Lower bounds from smaller clusters, for charges (−1, +3, +1, −3) of masses (3, 1.5, 1.5, 1)

Four point charges move in continuous three-dimensional space, with H = Σ pᵢ²/2mᵢ + Σᵢ<ⱼ qᵢqⱼ/rᵢⱼ and ħ = 1. Particles 1 to 4 have charges −1, +3, +1, −3 and masses 3, 1.5, 1.5, 1. E is the bottom of the spectrum, at zero total momentum. Labels such as 12 name groups of particles. Bound E by splitting H.

Bounds are rounded outwards (lower ones down, upper ones up). Gaps, and percentages of them, come from the printed numbers.

If H is split into pieces, E is at least the sum of their ground energies. An attraction −g/r with kinetic energy νk²/2, where the momentum k is conjugate to the separation, has the ground energy −g²/(2ν). An isolated pair has ν = 1/mᵢ + 1/mⱼ:
attracting pairs | g | ν | energy alone
12 | 3 | 1 | −4.5
13 | 1 | 1 | −0.5
24 | 9 | 5/3 | −24.3
34 | 3 | 5/3 | −2.7

Drop the repulsions (14, 23) and divide each particle's kinetic energy equally among its attractions. Rounded down, the pairs get ν₁₂ = ν₁₃ = 0.5; ν₂₄ = ν₃₄ = 5/6, so E ≥ −½[9/0.5 + 1/0.5 + 81/(5/6) + 9/(5/6)] = −64.000. Better, particle 1 gives all to 12; 2 gives 0.25 to 12 and 0.75 to 24; 3 gives 0.25 to 13 and 0.75 to 34; 4 gives all to 24. Then ν₁₂ = ν₃₄ = 0.5; ν₁₃ = 1/6; ν₂₄ = 1.5, and E ≥ −½[2 × 9/0.5 + 1/(1/6) + 81/1.5] = −48.000.

At zero total momentum p₁ can be eliminated, and any combination Σcₙpₙ with cⱼ − cᵢ = 1 (and c₁ = 0) is conjugate to the separation of i and j. A semidefinite program picks
k₁₂ = p₂ + 0.535p₃ + 0.819p₄, ν₁₂ = 0.746
k₁₃ = 0.307p₂ + p₃ + 0.339p₄, ν₁₃ = 0.328
k₂₄ = −0.348p₂ + 0.105p₃ + 0.652p₄, ν₂₄ = 1.614
k₃₄ = 0.165p₂ − 0.67p₃ + 0.33p₄, ν₃₄ = 0.979
To three decimals, Σνk² is 0.999p₂² + 0.999p₃² + 1.331p₄² + 0.665p₂·p₃ + 0.664p₂·p₄ + 0.664p₃·p₄, and twice the kinetic energy is p₂² + p₃² + 1.333p₄² + 0.667p₂·p₃ + 0.667p₂·p₄ + 0.667p₃·p₄. Unrounded, the latter minus the former is positive semidefinite. So E ≥ −½[9/0.746 + 1/0.328 + 81/1.614 + 9/0.979] ≥ −37.247.

A triple can also keep part of a repulsion. Each takes a positive part of the kinetic form, which fixes its three ν (rounded here, with their shares of the isolated values; the rest of each is spent in triples that lack that pair). Its energy is at least inf (hφ)/φ for its Hamiltonian h and any φ > 0 (Barta). Here log φ is a polynomial of 255 terms in compactified distances, and Bernstein expansions verify the infimum. With optimized shares:
123: potential −0.06/r₁₂ − 0.51/r₁₃ + 0.06/r₂₃, with ν₁₂ = 0.1018 (10%), ν₁₃ = 0.5100 (51%), ν₂₃ = 0.2232 (17%). Its pair 13 alone would have −0.2550, and the triple is above −0.2555.
124: potential −2.94/r₁₂ − 4.14/r₂₄ + 2.91/r₁₄, with ν₁₂ = 0.7320 (73%), ν₂₄ = 0.7667 (46%), ν₁₄ = 0.3893 (29%). Its pair 24 alone would have −11.18, and the triple is above −11.2077.
134: potential −0.49/r₁₃ − 0.09/r₃₄ + 0.09/r₁₄, with ν₁₃ = 0.4900 (49%), ν₃₄ = 0.2566 (15%), ν₁₄ = 0.0446 (3.3%). Its pair 13 alone would have −0.2450, and the triple is above −0.2457.
234: potential −4.86/r₂₄ − 2.91/r₃₄ + 2.94/r₂₃, with ν₂₄ = 0.9000 (54%), ν₃₄ = 0.7975 (48%), ν₂₃ = 0.1216 (9.1%). Its pair 24 alone would have −13.12, and the triple is above −13.1564.
So E ≥ −0.2555 − 11.2077 − 0.2457 − 13.1564 ≥ −24.866.

From above, the separately calculated fragments 13 + 24 give E ≤ −24.800, which 200 correlated Gaussians don't improve. Relative to that energy:
pieces | E ≥ | gap | seconds
pairs, equal shares | −64.000 | 158% | –
pairs, tuned shares | −48.000 | 94% | –
pairs, mixed momenta | −37.247 | 50% | 0.02
triples | −24.866 | 0.27% | 62
Thus −24.866 ≤ E ≤ −24.800, from the row for triples. Triples close 99% of the gap that pairs leave.

The rest is uncertified. The triples' own trial energies add up to −24.800, so all of their gap could come from bounding them, and not from the splitting. With the repulsions dropped, the best triples would give about −36.7. The last column is the loss, relative to |E|, of the best splitting without that triple and its copies.
triple | loss without it
123 | under 0.5%
124 | 22%
134 | under 0.5%
234 | 15%